Casimir bounds for Cr₈V₅ as a pair of 6-rings joined through a linking site

Sites 1, 4, 7, 10, 13 are V⁴⁺ (s = 1/2); sites 2, 3, 5, 6, 8, 9, 11, 12 are Cr³⁺ (s = 3/2). H = Σ J Sᵢ·Sⱼ over 14 bonds (model values, cm⁻¹):
J = 60 on 1–13, 7–13
J = 20 on 1–2, 1–6, 3–4, 4–5, 7–8, 7–12, 9–10, 10–11
J = 12 on 2–3, 5–6, 8–9, 11–12
Bound E₀, the lowest of its 2,097,152 energies, by splitting H into solvable pieces.

Bounds are rounded outwards (lower ones down, upper ones up). Gaps, the slack and its shares come from the printed numbers.

If H is a sum of pieces, E₀ is at least the sum of their lowest eigenvalues. S(A) sums the spins on the sites A, so S(A)² = Σ s(s+1) + 2Σ Sᵢ·Sⱼ. Two such spins of sizes a and b, coupled to c (written a ⊗ b → c), have S(A)·S(B) = [c(c+1) − a(a+1) − b(b+1)]/2. Images are under the 8 symmetries generated by (8 12)(9 11), (2 6)(3 5) and (1 7)(2 8)(3 9)(4 10)(5 11)(6 12).

Minimizing each bond, E₀ ≥ −8×20×(1/2)×(3/2 + 1) − 2×60×(1/2)×(1/2 + 1) − 4×12×(3/2)×(3/2 + 1) = −470. That would need S₁·S(2,6,13) = −2×1.25 − 0.75 = −3.25, below its minimum −2.25.

A star is a site with some of its neighbours. A linear program shares the couplings among stars:
  20 S₁·S(2,6,13) ≥ −20×(1/2)×(7/2 + 1) = −45; likewise S₇·S(8,12,13)
  12 S₃·S(2,4) ≥ −12×(3/2)×(2 + 1) = −54; likewise S₅·S(4,6), S₉·S(8,10) and S₁₁·S(10,12)
  8 S₄·S(3,5) ≥ −8×(1/2)×(3 + 1) = −16; likewise S₁₀·S(9,11)
  40 S₁₃·S(1,7) ≥ −40×(1/2)×(1 + 1) = −40
Pairs in several pieces get their full J: 40 + 20 = 60 on 1–13; 12 + 8 = 20 on 3–4 (and pairs equivalent by symmetry). So E₀ ≥ −2×45 − 4×54 − 2×16 − 40 = −378.

Any state's mean energy bounds E₀ from above. A collinear state with 2, 4, 6, 8, 10, 12, 13 down satisfies every bond and gives −4×27 − 10×15 = −258. In a coupled state Sᵢ acts as gᵢS(A) (projection theorem), with g = 1 at first. Joining A to B adds the energy K times the product S(A)·S(B), where K = Σ J gᵢgⱼ over the bonds between them:
  Align S(4,6) to 2: g = 1/4 for s = 1/2 and 3/4 for s = 3/2.
  Align S(8,12) to 3: g = 1/2.
  Align S(9,11) to 3: g = 1/2.
  S(9,11) with S₁₀, 3 ⊗ 1/2 → 5/2: product (8.75 − 12 − 0.75)/2 = −2, K = 2×20×(1/2) = 20, energy −40; g scales by (12 − 2)/8.75 = 8/7 and −1/7.
  S(4,6) with S₅, 2 ⊗ 3/2 → 1/2: product (0.75 − 6 − 3.75)/2 = −4.5, K = 20×(1/4) + 12×(3/4) = 14, energy −63; g scales by (6 − 4.5)/0.75 = 2 and −1.
  S₇ with S(9,10,11), 1/2 ⊗ 5/2 → 3: product (12 − 0.75 − 8.75)/2 = 1.25, K = 0, energy 0; g scales by (0.75 + 1.25)/12 = 1/6 and 5/6.
  S₂ with S(4,5,6), 3/2 ⊗ 1/2 → 2: product (6 − 3.75 − 0.75)/2 = 0.75, K = 0, energy 0; g scales by (3.75 + 0.75)/6 = 3/4 and 1/4.
  S(2,4,5,6) with S₃, 2 ⊗ 3/2 → 1/2: product (0.75 − 6 − 3.75)/2 = −4.5, K = 12×(3/4) + 20×(1/8) = 11.5, energy −51.75; g scales by (6 − 4.5)/0.75 = 2 and −1.
  S(2…6) with S₁₃, 1/2 ⊗ 1/2 → 1: product (2 − 0.75 − 0.75)/2 = 0.25, K = 0, energy 0; g scales by 1/2 and 1/2.
  S₁ with S(2…6,13), 1/2 ⊗ 1 → 1/2: product (0.75 − 0.75 − 2)/2 = −1, K = 20×(3/4) + 20×(3/8) + 60×(1/2) = 52.5, energy −52.5; g scales by (0.75 − 1)/0.75 = −1/3 and 4/3.
  S(1…6,13) with S(8,12), 1/2 ⊗ 3 → 7/2: product (15.75 − 0.75 − 12)/2 = 1.5, K = 0, energy 0; g scales by (0.75 + 1.5)/15.75 = 1/7 and 6/7.
  S(1…6,8,12,13) with S(7,9,10,11), 7/2 ⊗ 3 → 1/2: product (0.75 − 15.75 − 12)/2 = −13.5, K = 2×20×(1/6)×(3/7) + 2×12×(3/7)×(10/21) + 60×(2/21)×(1/6) = 1280/147, energy −5760/49.
So E₀ ≤ −40 − 63 − 51.75 − 52.5 − 5760/49 < −324.80, with S = 1/2.

method | certified E₀ | relative gap to −348.97
14 bonds | ≥ −470.00 | 35%
+ 19 stars | ≥ −378.00 | 8.3%
+ mixtures of S(A)², S(B)², S(A)·S(B) on pairs, ≤ 6 connected sites, stars or bicliques (<0.1 s) | ≥ −378.00 | 8.3%
SDP, ⟨O†O⟩ ≥ 0 for O linear in the spins (23 moments, <0.1 s) | ≥ −538.33 | 54%
SDP, O quadratic (529 moments, 0.3 s) | ≥ −352.52 | 1.0%
collinear | ≤ −258.00 | 26%
coupled | ≤ −324.80 | 6.9%
matrix-product state (46 multiplets kept, S = 1/2, 0.6 s) | ≤ −348.97 | 0

Uncertified ⟨Sᵢ·Sⱼ⟩, averaged over images, in the matrix-product state (coupled state in brackets): −0.78 (−0.76) on 1–2, −0.42 (−0.36) on 1–13, −3.32 (−3.07) on 2–3, −0.95 (−0.92) on 3–4. The last split's slack, −348.97 + 378 = 29.03, divides among its pieces by how far their means in that state (from unrounded correlations) exceed their minima:
piece | mean | minimum | share with images
12 S₃·S(2,4) | −51.23 | −54 | 38%
20 S₁·S(2,6,13) | −39.85 | −45 | 35%
40 S₁₃·S(1,7) | −33.9 | −40 | 21%
8 S₄·S(3,5) | −15.21 | −16 | 5%
Rounding makes the shares total 99%.